Dicke model of 20 qubits with a diamagnetic term

N = 20 qubits with Pauli matrices X, Y, Z couple to an untruncated mode through q = a + a† and y = ΣXᵢ/√N. In units of a's quantum,
H = a†a + 0.125ΣZᵢ + 0.1q² + 0.6qy.
Enclose the ground energy E over all spin sectors, and ⟨q²⟩.

Bounds are rounded outwards (lower ones down, upper ones up), and product states' energies are rounded up. Gaps come from the printed numbers.

With |A|² = A†A, a†a = |a − a†|²/4 + q²/4 − 1/2, so the commuting coordinates x = (q, y) have the potential xᵀKx/4, with K = [1.4, 1.2; 1.2, 0]. The qubits' splitting is Δ = 0.25. If their total spin were an oscillator (Holstein–Primakoff), the squared frequencies would be the eigenvalues of diag(1, 0.25)(K + diag(0, 0.25)), so z² − 1.4625z − 0.2725 = 0 and z ≈ −0.167, 1.63. A negative root means that ⟨X⟩ = 0 is unstable at large N, so there is no estimate. A product state with ⟨X⟩ = 0.97, and each mode in its best Gaussian state, gives E ≤ −5.35506. Ritz's method on 1701 permutation-symmetric states about it gives E ≤ −5.36375, a gain of C ≈ 0.00869.

From below, subtract |A|²/4 for one operator A on each mode and each qubit, as if the ground state were a Gaussian in x.
For a: A = (a − a†) + 1.181q + 1.012y. Its commutator leaves (1.181 − 1)/2 = 0.0905.
For a qubit: A = −icY + 1.015(X − y/√20) + (0.07q + 0.064y)/√20. Its own X has the weight 1.015 + (0.064 − 1.015)/20 = 0.96745, so c = 0.25/0.96745 ≈ 0.25841 makes the commutator supply 0.125Z. In the sum over the group, Σ(X − y/√N)² = N − y² and its cross terms cancel, so the group costs 20(c² + 1.015²)/4 ≤ 5.48501.
Let W's rows be the linear forms in x that end each A. What is left of K is
K + diag(0, 1.015²) − WᵀW = [0.000339, 0.000348; 0.000348, 0.001985].
That is positive semidefinite, with the nonzero pivots 3.4e-4, 0.0016, so E ≥ 0.0905 − 5.48501 = −5.39451.

With more digits, and with parts of W left out:
restriction | lower bound | gap/C | time
no x in the mode's A (adiabatic) | −5.947 | 67 | 20 ms
W diagonal | −5.962 | 69 | 20 ms
no q in the qubits' A | −5.388 | 2.8 | 20 ms
no y in the mode's A | −5.929 | 65 | 20 ms
no restriction | −5.38678 | 2.7 | 20 ms

Re-optimized squares give H + 0.05q² ≥ −4.75091 and H − 0.01q² ≥ −5.53699. Subtracting E ≤ −5.36375 and dividing shows 12.2568 ≤ ⟨q²⟩ ≤ 17.324 in the ground state, where a's vacuum has 1.

With one thing changed, and C taken afresh in each row:
change | product state's ⟨X⟩ | its energy | oscillator estimate | E | gap/C
mode–qubit couplings × 0.25 | 0 | −2.4083920 | −2.4227889 | [−2.4227229, −2.4227174] | 3.8e-4
× 0.5 | 0.234 | −2.4093 | unstable | [−2.4976, −2.4943] | 0.039
× 0.75 | 0.902 | −3.341 | unstable | [−3.397, −3.361] | 1.8
× 1.5 | 0.994 | −11.6148 | unstable | [−11.6293, −11.6172] | 5.0
× 2 | 0.998 | −20.55565 | unstable | [−20.56393, −20.55664] | 7.4
each N × 4 | 0.97 | −21.6950 | unstable | [−21.7253, −21.7034] | 2.6
each N × 20 | 0.97 | −108.8419 | unstable | [−108.8717, −108.8502] | 2.6